An electron in an island with two mirror planes and 11 facets

In nm, the crystal is cut out by z ≥ 0, x ≤ 5, x + y ≤ 6, x + z ≤ 6 and y + 2z ≤ 11, with their images under sign changes of x and y. Bound the lowest eigenvalue λ of the continuum −∇² with hard walls, and the confinement energy 38.1λ/m meV for an effective mass of m = 0.25 electron masses.

Bounds are rounded outwards (lower ones down, upper ones up). Gaps, percentages and energies in meV come from the printed bounds.

facet | copies | corners | area | distance from (0, 0, 5/2) | copies×area/distance
z = 0 | 1 | (−5, −1, 0), (0, −6, 0), (5, −1, 0), (5, 1, 0), (0, 6, 0), (−5, 1, 0) | 70 | 5/2 | 28
x = 5 | 2 | (5, −1, 0), (5, 1, 0), (5, 1, 1), (5, −1, 1) | 2 | 5 | 4/5
x + y = 6 | 4 | (5, 1, 1), (5, 1, 0), (0, 6, 0), (0, 6, 5/2), (7/3, 11/3, 11/3) | 161√2/12 | 3√2 | 161/9
x + z = 6 | 2 | (5, −1, 1), (5, 1, 1), (7/3, 11/3, 11/3), (1/2, 0, 11/2), (7/3, −11/3, 11/3) | 115√2/6 | 7√2/4 | 460/21
y + 2z = 11 | 2 | (−1/2, 0, 11/2), (1/2, 0, 11/2), (7/3, 11/3, 11/3), (0, 6, 5/2), (−7/3, 11/3, 11/3) | 95√5/12 | 6√5/5 | 475/36

The volume is 175/3 + 20/3 + 322/3 + 805/18 + 95/3 = 4477/18, and a ball of that volume has a lower level (Faber–Krahn), so λ ≥ 0.6484. A trial state that is constant on scaled copies of the surface gives λ ≤ π²Σ(area/distance)/(3×volume) ≈ π²×81.788/(3×248.72), at most 1.082.

The section at height z has the area S = 70 for 0 ≤ z ≤ 1, 72 − 2z² for 1 ≤ z ≤ 5/2, 22 + 40z − 10z² for 5/2 ≤ z ≤ 11/3 and 264 − 92z + 8z² for 11/3 ≤ z ≤ 11/2. By Faber–Krahn in the plane it costs at least V = (2.4048255…)²π/S, so the lowest level of −f″ + Vf is a lower bound. With each slab's least V, integrate −f″ + Vf = 0.715f downwards from f(11/2) = 0:

down to z | largest S | V ≥ | −f′/f
5.25 | 1.500 | 12.1 | 4.91
5 | 4.000 | 4.54 | 2.71
4.75 | 7.500 | 2.42 | 1.89
4.5 | 12.00 | 1.51 | 1.42
4.25 | 17.50 | 1.03 | 1.11
4 | 24.00 | 0.757 | 0.877
3.75 | 31.50 | 0.576 | 0.690
3.5 | 39.50 | 0.459 | 0.533
3.25 | 46.38 | 0.391 | 0.398
3 | 52.00 | 0.349 | 0.278
2.75 | 56.38 | 0.322 | 0.167
2.5 | 59.50 | 0.305 | 0.061
2.25 | 61.88 | 0.293 | −0.044
2 | 64.00 | 0.283 | −0.155
1.75 | 65.88 | 0.275 | −0.277
1.5 | 67.50 | 0.269 | −0.419
1.25 | 68.88 | 0.263 | −0.596
1 | 70.00 | 0.259 | −0.837
0.75 | 70.00 | 0.259 | −1.21
0.5 | 70.00 | 0.259 | −1.90
0.25 | 70.00 | 0.259 | −3.87
0 | 70.00 | 0.259 | −182

With no node, λ ≥ 0.715. Among states even under x → −x and y → −y, Liu's Crouzeix–Raviart bound (11348 faces) puts the first two levels above 0.786 and 1.53. Given the second, Lehmann–Goerisch turns each Ritz upper bound into a lower one, here with polynomials on 81 tetrahedra:

degree | functions | lower | upper | gap/upper | time
2 | 96 | 0.835 | 0.892 | 6.4% | 30 ms
3 | 336 | 0.8648 | 0.8660 | 0.14% | 60 ms
4 | 812 | 0.86540 | 0.86558 | 0.021% | 0.1 s
6 | 2796 | 0.865500 | 0.865518 | 0.0021% | 0.5 s

With 0.865500 ≤ λ ≤ 0.865518, the energy is 131.902 to 131.905 meV, of which Faber–Krahn proves 75% and the slices 83%. The lowest level that is odd under x → −x lies in [1.57343, 1.57419], by the same method, so it is 107.88 to 108.01 meV higher. The lowest level that is odd under y → −y lies in [1.30187, 1.30233], by the same method, so it is 66.500 to 66.573 meV higher.